BeB⁸⁺ at a bond length of 1, lowest δ state: a short moment bootstrap, with its complete proof

An electron moves around two fixed nuclei on the z axis: A, of charge 5, at z = −0.5, and B, of charge 4, at z = 0.5. The boron nucleus is A, not B. The electron's distances are a from A and b from B. E is the lowest level with angular momentum 2 about the z axis. In atomic units, without the constant Coulomb energy between A and B,
  H = −∇²/2 + V, with V = −5/a − 4/b.
A large variational calculation gives a computed E, which guides the searches but is not used in the proofs. The task is to bound E from both sides without a basis set, by a proof that can be checked by hand.

Use the prolate spheroidal coordinates λ = a + b and μ = a − b, and let p = λ² − μ², so that λ ≥ 1, −1 ≤ μ ≤ 1 and V = 2μ/p − 18λ/p. The lowest state is unique and has no nodes beyond those that its symmetry forces, so it is χ times a function of λ and μ, where χ = (x + iy)². As ∇²χ = 0, ∇²(χf) = χΔf, where Δf = ∇²f + 2∇χ·∇f/χ. Then
  |∇λ|² = 4(λ² − 1)/p, |∇μ|² = 4(1 − μ²)/p, ∇λ·∇μ = 0, Δλ = 24λ/p, Δμ = −24μ/p.

Let ψ be the lowest state, ⟨X⟩ the mean of X with weight |ψ|², and g = ∇ ln(ψ/χ). For any function f, ⟨f(H − E)⟩ = 0, which after integrating by parts reads
  ⟨f|g|²/2 + f(V − E) − Δf/4⟩ = 0.
For any vector field Y, integrating by parts gives
  ⟨Y·g + div Y/2⟩ = 0,
where div includes the weight |χ|², so that div(h∇v) = ∇h·∇v + hΔv. Here Y and ∇f must stay bounded near the charges, have no jumps, and grow at most like a power, so that no boundary term is left. The bootstrap keeps a few of these identities, forgets that they come from a wave function, and allows any probability distribution of the configuration and of g that satisfies them. The bound is the lowest energy of any allowed distribution. An identity that this distribution already satisfies can't improve it alone. One that it violates may not either, if other distributions tie with it. To prove a bound, add the identities with multipliers, so that f and Y become sums. Completing the square in g gives
  ⟨f(V − E) − Δf/4 + div Y/2 − |Y|²/(2f)⟩ ≤ 0, provided that f ≥ 0.
So if the function in these brackets is nowhere negative with E₀ in place of E, then (E − E₀)⟨f⟩ ≥ 0, and E ≥ E₀. “Proved” means that this was verified rigorously for all configurations by Bernstein subdivision. Proved bounds are rounded outwards, the window comes from the printed bounds, and its percentage is rounded up. Limits are for ε → 0⁺, and a vanishing probability can still add to a mean that is large there. The distributions are rounded, so they meet even the kept identities only to within about 3% of their terms.

Each round scans a list of 18 simple identities for single additions, taking each f with its matching Y. It also looks for groups, by adding all the identities up to some degree and, if they gain, dropping the least useful in turn. It sets aside additions that gain too little, are numerically doubtful, or would bring more than 6 new identities or 9 in all. Of the rest it keeps the one with the largest estimate of ln(old gap/new gap)/(n + 1), even if another has a better bound. Here n is the number of identities added, and the gap is to the computed E. Any other additions shown are picked afterwards, and only if their bounds are worse and don't nearly tie. The tests on the distributions also come afterwards, and play no part in the choice.

Start with (1) and (2):
  (1) f = 1: ⟨|g|²⟩/2 + 2⟨μ/p⟩ − 18⟨λ/p⟩ − E = 0.
  (2) Y = ∇λ: ⟨∇λ·g⟩ + 12⟨λ/p⟩ = 0.
With f = 1 and Y = 1.67∇λ, E ≥ −5.58 is proved.
The allowed distribution with the lowest energy is about this one (computed), which no wave function has:
  probability 1 at λ = 1/ε + 1, μ = 0 (far away, in the midplane), with g = −1.67∇λ
  probability 1.1ε at λ = 1, μ = ε − 1 (at A), with g = −1.67∇λ

Round 1. Some of the candidate identities, tested on this distribution with E = −5.58:
  (3) Y = μ∇λ: ⟨μ∇λ·g⟩ + 12⟨λμ/p⟩ = 0.
    Here the left side is 0 − 6.60 ≈ −6.60.
  (4) Y = ∇μ: ⟨∇μ·g⟩ − 12⟨μ/p⟩ = 0.
    Here the left side is 0 + 6.60 ≈ 6.60.
  (5) f = μ: ⟨μ|g|²⟩/2 + 6⟨μ/p⟩ − 18⟨λμ/p⟩ + 2⟨μ²/p⟩ − E⟨μ⟩ = 0.
    Here the left side is 0 − 3.30 + 9.90 + 1.10 + 0 ≈ 7.70.
  (6) Y = μ∇μ: ⟨μ∇μ·g⟩ + 2⟨1/p⟩ − 14⟨μ²/p⟩ = 0.
    Here the left side is 0 + 1.10 − 7.70 ≈ −6.60.
Adding identities to those kept so far would give (computed):
  (3): no gain (meaning under about 1% of what is left to gain)
  (4): E ≥ −4.50
  (3) and (5): E ≥ −4.81
  (6): E ≥ −4.00
Keep (6). With f = 1 and Y = 1.35∇λ − 0.5μ∇μ, E ≥ −4.005 is proved.
The allowed distribution with the lowest energy is about this one (computed), which no wave function has:
  probability 1 at λ = 2.6, μ = −0.4 (1.1 from A), with g = −1.35∇λ − 0.2∇μ

Round 2. Some of the candidate identities, tested on this distribution with E = −4.005:
  (7) f = λ: ⟨λ|g|²⟩/2 − 6⟨λ/p⟩ − 18⟨λ²/p⟩ + 2⟨λμ/p⟩ − E⟨λ⟩ = 0.
    Here the left side is 8.3 − 2.4 − 18.4 − 0.3 + 10.4 ≈ −2.4.
  (8) Y = λ∇λ: ⟨λ∇λ·g⟩ + 14⟨λ²/p⟩ − 2⟨1/p⟩ = 0.
    Here the left side is −12.3 + 14.3 − 0.3 ≈ 1.7.
  (5) as above.
    Here the left side is −1.28 − 0.36 + 2.84 + 0.05 − 1.60 ≈ −0.35.
  (3) as above.
    Here the left side is 1.89 − 1.89 ≈ 0.00.
  (4) as above.
    Here the left side is −0.102 + 0.727 ≈ 0.625.
Adding identities to those kept so far would give (computed):
  (7) and (8): E ≥ −3.997
  (3) and (5): E ≥ −3.919
  (4): E ≥ −3.895
Keep (4). The optimum is near f = 1 and Y = 1.32∇λ + (0.18 − 0.285μ)∇μ.
The search goes on, and adds identities in two more rounds. A short proof is then sought for each round in turn, from the last back, and this is the latest round that gives one. The best bound proved along the way, by Bernstein subdivision, is E ≥ −3.8572, with f = 1 − 0.02λ − 0.0456μ + 0.004λ² and Y = (1.209 + 0.027λ − 0.06μ)∇λ + (0.152 − 0.28μ)∇μ.

For a short proof, settle for E₀ = −3.9. Try larger and larger scales for the multipliers, rounding them to whole numbers one at a time and optimizing the rest again. The shortest proof found has f = 28 and Y = 37∇λ + (5 − 8μ)∇μ. Then
  Δf = 0
  div Y = −8(4 − 111λ + 15μ − 28μ²)/p
  |Y|² = 5476(λ² − 1)/p + 4(1 − μ²)(5 − 8μ)²/p
  U = f(V − E₀) − Δf/4 + div Y/2 = 0.4(273p − 10(4 + 15λ + μ − 28μ²))/p
No term of f is negative, so it remains to show that 2fU ≥ |Y|². Multiply by D = 5(λ² − μ²), which is positive:
  2DU = −160 − 600λ − 40μ + 1092λ² + 28μ²
  D|Y|² = −26880 − 1600μ + 27380λ² + 780μ² + 1600μ³ − 1280μ⁴
  N = D(2fU − |Y|²) = 22400 − 16800λ + 480μ + 3196λ² + 4μ² − 1600μ³ + 1280μ⁴
N/(Df²) is lowest near λ = 2.7, μ = −0.27, so try simple squares, including some that are small there, along with factors that can't be negative in any configuration, and choose among them by linear programming:
  N = 584(5 − 2λ)² + 2560(3 − λ)²/3 + 120(1 + 3μ)²(1 − μ)² + 80μ²(1 − μ)² + 20λ²/3 + 164μ² + 120μ⁴
In the final forms, every term is a product of squares and of factors that are nonnegative in the allowed ranges, so N ≥ 0 everywhere, and E ≥ −3.9.

For an upper bound, try ψ = χP exp(−S), with S = αλ and P a polynomial. With the parameters optimized (computed), a constant polynomial gives −3.8397.
For one more term in it, 10 candidates are tried. The best, and a few of those that do clearly worse, would give:
  μ: −3.8475
  λ: −3.8403
  λ³: −3.8401
Keep μ.

Take S = 13λ/10 and P = 5 − μ. By the variational principle E ≤ ⟨WP² + |∇P|²/2⟩/⟨P²⟩, where ⟨X⟩ is now the mean of X with weight |χ|² exp(−2S). Here
  W = V + ΔS/2 − |∇S|²/2 = (169 − 120λ + 100μ − 169λ²)/(50p)
  P² = 25 − 10μ + μ²
  |∇P|²/2 = 2(1 − μ²)/p
The volume element times |χ|² is proportional to (1 − μ²)²(λ² − 1)²(λ² − μ²), with μ from −1 to 1 and λ from 1 to ∞. Every integrand is then a polynomial times exp(−kλ), and the integrals Aₙ of λⁿ exp(−kλ) obey Aₙ = A₀ + nAₙ₋₁/k. This gives ⟨1/p⟩ ≈ 0.1533, ⟨λ/p⟩ ≈ 0.3764, ⟨μ/p⟩ = 0, ⟨λ²/p⟩ ≈ 1.022, ⟨λμ/p⟩ = 0, ⟨μ²/p⟩ ≈ 0.02189, ⟨μ⟩ = 0, ⟨λ²μ/p⟩ = 0, ⟨λμ²/p⟩ ≈ 0.05377, ⟨μ³/p⟩ = 0, ⟨μ²⟩ ≈ 0.1387 and ⟨λ²μ²/p⟩ ≈ 0.1460.
With the exact means, ⟨P²⟩ ≈ 25.1387 and ⟨WP² + |∇P|²/2⟩ ≈ −96.7082, which proves E ≤ −3.8469.

Together, −3.9 ≤ E ≤ −3.8469, a window of 0.0531. The continuum for this symmetry starts at 0, so the state is bound, and the window is at most 1.4% of its binding energy.